A moment hierarchy for spins 1 on a 12-site fragment of the triangular lattice

All 12 sites have spin s = 1. H = Σ J Sᵢ·Sⱼ over 15 bonds:
J = 1 on 1–2, 1–7, 1–8, 2–3, 2–8, 3–9, 4–10, 5–6, 5–11, 5–12, 6–7, 6–12, 7–8, 10–11, 11–12
It has 531,441 states and 8 site symmetries. Enclose its ground-state energy E₀.

Bounds are rounded outwards (lower ones down, upper ones up). Gaps and percentages come from the printed bounds.

Luttinger–Tisza. As a matrix, J + diag(μ) ⪰ 0 for μ = 1 on {1,4,5,8,9,12}, 3 on {2,6,7,11} and 2 on {3,10}. Then H + ½Σ μSᵢ² is a sum of squares, and E₀ ≥ −½Σ μ s(s+1) = −½(6×1×2 + 4×3×2 + 2×2×2) ≥ −22.000. With s² instead, unentangled states have ⟨H⟩ ≥ −11.000.

Or split H into solvable pieces and their symmetry images, and add up the minima. S(A) sums the spins on the sites A:
  0.5 S₆·S(5,7,12) ≥ −0.5×1×(3 + 1) = −2; likewise S₇·S(1,6,8)
  0.25 S(1,2,8)² ≥ 0; likewise S(5,11,12)²
  0.25 S(1,7,8)² ≥ 0; likewise S(5,6,12)²
  0.5 S₂·S(1,8) ≥ −0.5×1×(2 + 1) = −1.5; likewise S₁₁·S(5,12)
  S₃·S(2,9) ≥ −1×(2 + 1) = −3; likewise S₁₀·S(4,11)
Pairs in several pieces get their full J: 2×0.5 = 1 on 1–2, 1–7, 1–8, 6–7 (and pairs equivalent by symmetry). Subtract the squares' s(s+1) terms, 3×2 = 6. So E₀ ≥ −2×2 − 2×1.5 − 2×3 − 6 = −19. Luttinger–Tisza's optimum would make S₃·S(2,9) ≈ −4.0, below its minimum.

Singlets on 1–7, 2–8, 3–9, 4–10, 5–6, 11–12 give E₀ ≤ −6×2 = −12.

Matrix-product states of spin 0 keeping 10 and 30 multiplets (0.6 s) certify E₀ ≤ −15.671 and −15.671. From below, minimize ⟨H⟩ over moments that obey ⟨O†O⟩ ≥ 0 for O in a growing span of operators, and two commutator conditions that any ground state meets. Quadratics are Sᵢ·Sⱼ, Sᵢ×Sⱼ and the symmetric traceless tensors SᵢᵃSⱼᵇ (also with i = j). Gaps are relative to the best trial energy, −15.671:
  the identity and the 12 spins, which is Luttinger–Tisza with the best μ (26 moments, <0.1 s): E₀ ≥ −22.000, gap 40%
  + quadratics on the 15 bonds (169 moments, <0.1 s): E₀ ≥ −16.089, gap 2.7%
  + quadratics on 27 pairs within distance 2 (315 moments, 0.1 s): E₀ ≥ −15.936, gap 1.7%
  + quadratics on all 66 pairs (654 moments, 0.6 s): E₀ ≥ −15.871, gap 1.3%
  + ⟨[H, Sᵢ·Sⱼ×Sₖ]⟩ = 0 (654 moments, 0.5 s): E₀ ≥ −15.851, gap 1.1%
  + ⟨[O†, [H, O]]⟩ ≥ 0 (654 moments, 2 s): E₀ ≥ −15.819, gap 0.94%
  + Sᵢ(Sⱼ·Sₖ) and Sᵢ·Sⱼ×Sₖ on connected sites (1217 moments, 3 s): E₀ ≥ −15.685, gap 0.089%
So −1.3071 ≤ E₀/12 ≤ −1.3059. Entanglement gains at least −11 + 15.671 = 4.671, and the enclosure's width, 0.014, is 0.30% of that.

The quadratics gain 6.129 in reaching −15.871. That bound falls to −16.257 (6% of the gain lost) without Sᵢ·Sⱼ, falls to −18.233 (39% of the gain lost) without Sᵢ×Sⱼ and falls to −15.874 (under 1% of the gain lost) without the tensors.

Uncertified mean ⟨Sᵢ·Sⱼ⟩ in the last relaxation (trial state in brackets), for 31 of the 66 pairs:
  distance 1: −1.371 (−1.375) on 4 pairs like 1–2, −1.386 (−1.391) on 4 pairs like 1–7, 0.980 (1.000) on 2 pairs like 1–8, −1.047 (−1.046) on 2 pairs like 2–3, −1.778 (−1.778) on 2 pairs like 3–9, −0.968 (−0.960) on 6–7
  distance 2: 0.731 (0.736) on 4 pairs like 1–3
  distance 3: −0.672 (−0.675) on 4 pairs like 1–5
  distance 4: 0.516 (0.518) on 4 pairs like 1–11
  distance 5: −0.393 (−0.392) on 4 pairs like 1–10
The pieces' gap of 21% arises as the trial state's unrounded correlations give 0.5 S₆·S(5,7,12) ≈ −1.87 against −2, 0.25 S(1,2,8)² ≈ 0.63 against 0, 0.25 S(1,7,8)² ≈ 0.61 against 0, 0.5 S₂·S(1,8) ≈ −1.37 against −1.5 and S₃·S(2,9) ≈ −2.82 against −3.

With ⟨H⟩ at most the trial energy, quadratics and commutators certify that in any ground state ⟨Sᵢ·Sⱼ⟩, averaged over the 2 pairs like 1–8, is in [−0.205, 1], which leaves its sign open. Likewise S(S+1) ≤ 1.5, so the total spin is 0.